Zero-energy scattering off a soft barrier

(a) In three dimensions H = −∇² + V (ħ²/2m = 1), with V = 20 − 40r + 20r² for r < 1 and V = 0 beyond. The regular zero-energy solution with ℓ = 0 has the radial part 1 − a/r outside. Enclose a.
(b) The regular zero-energy solution with ℓ = 2 has the radial part r²(1 − a/r⁵) outside. The rest is as in (a).

Bounds are rounded outwards (lower ones down, upper ones up). Gaps and percentages come from the rounded numbers as printed.

(a) Write that part as f. Then f + Kf = 1, where K takes each rⁿ in Vf to (n + 3 − rⁿ⁺²)/((n + 2)(n + 3)). K is positive for the product (f, g) = ∫Vfg r²dr, and a = (1, (1 + K)⁻¹1). The Born terms are mₖ = (1, Kᵏ1).

m₀ = (1, 1) = 20/3 − 10 + 4 = 2/3. As K ≥ 0, a ≤ 2/3 < 0.6667.

K1 = 5/3 − 10r²/3 + 10r³/3 − r⁴, so m₁ = (1, K1) = 100/9 − 50/3 − 20/3 + 100/3 − 220/7 + 40/3 − 20/9 = 50/63. Schwinger's a ≥ 2(1, g) − (g, (1 + K)g) with constant g gives a ≥ m₀²/(m₀ + m₁) = (2/3)²/(92/63) = 7/23 > 0.3043.

m₂ = (K1, K1) = 500/27 − 250/9 − 100/3 + 1000/9 − 4600/63 − 200/3 + 1400/9 − 1160/9 + 5780/99 − 130/9 + 20/13 = 26500/27027. The same step on m₀ − a = (1, K(1 + K)⁻¹1) gives a ≤ m₀ − m₁²/(m₁ + m₂) = 2/3 − (50/63)²/(6850/3861) = 2092/6713 < 0.3117.

So 0.3043 ≤ a ≤ 0.3117, a gap of 2.4% of a itself. Numerically (uncertified) a ≈ 0.31068. On the same scale the lower bound misses it by 2.1%, and the upper bounds 0.6667 and 0.3117 by 115% and 0.33%. The partial sums of the Born series Σ(−1)ᵏmₖ are 0.667, −0.127 and 0.854, and it diverges, since its terms have begun to grow.

(b) Write that part as r²f. Then f + Kf = 1, where K takes each rⁿ in Vf to ((n + 7)/5 − rⁿ⁺²)/((n + 2)(n + 7)). K is positive for the product (f, g) = (1/5)∫Vfg r⁶dr, and a = (1, (1 + K)⁻¹1).

m₀ = (1, 1) = 4/7 − 1 + 4/9 = 1/63. As K ≥ 0, a ≤ 1/63 < 0.0158731.

K1 = 1/3 − 10r²/7 + 5r³/3 − 5r⁴/9, so m₁ = (1, K1) = 4/21 − 1/3 − 92/189 + 38/21 − 1340/693 + 25/27 − 20/117 = 34/27027. Schwinger's a ≥ 2(1, g) − (g, (1 + K)g) with constant g gives a ≥ m₀²/(m₀ + m₁) = (1/63)²/(463/27027) = 143/9723 > 0.0147073.

m₂ = (K1, K1) = 4/63 − 1/9 − 212/567 + 76/63 − 7960/14553 − 9250/3969 + 82340/17199 − 5800/1323 + 3800/1701 − 50/81 + 100/1377 = 3875/28945917. The same step on m₀ − a = (1, K(1 + K)⁻¹1) gives a ≤ m₀ − m₁²/(m₁ + m₂) = 1/63 − (34/27027)²/(40289/28945917) < 0.0147361.

So 0.0147073 ≤ a ≤ 0.0147361, a gap of 0.20% of a itself. Numerically (uncertified) a ≈ 0.01473490. On the same scale the lower bound misses it by 0.19%, and the upper bounds 0.0158731 and 0.0147361 by 7.7% and 0.0081%. The partial sums of the Born series Σ(−1)ᵏmₖ are 0.0159, 0.0146 and 0.0147.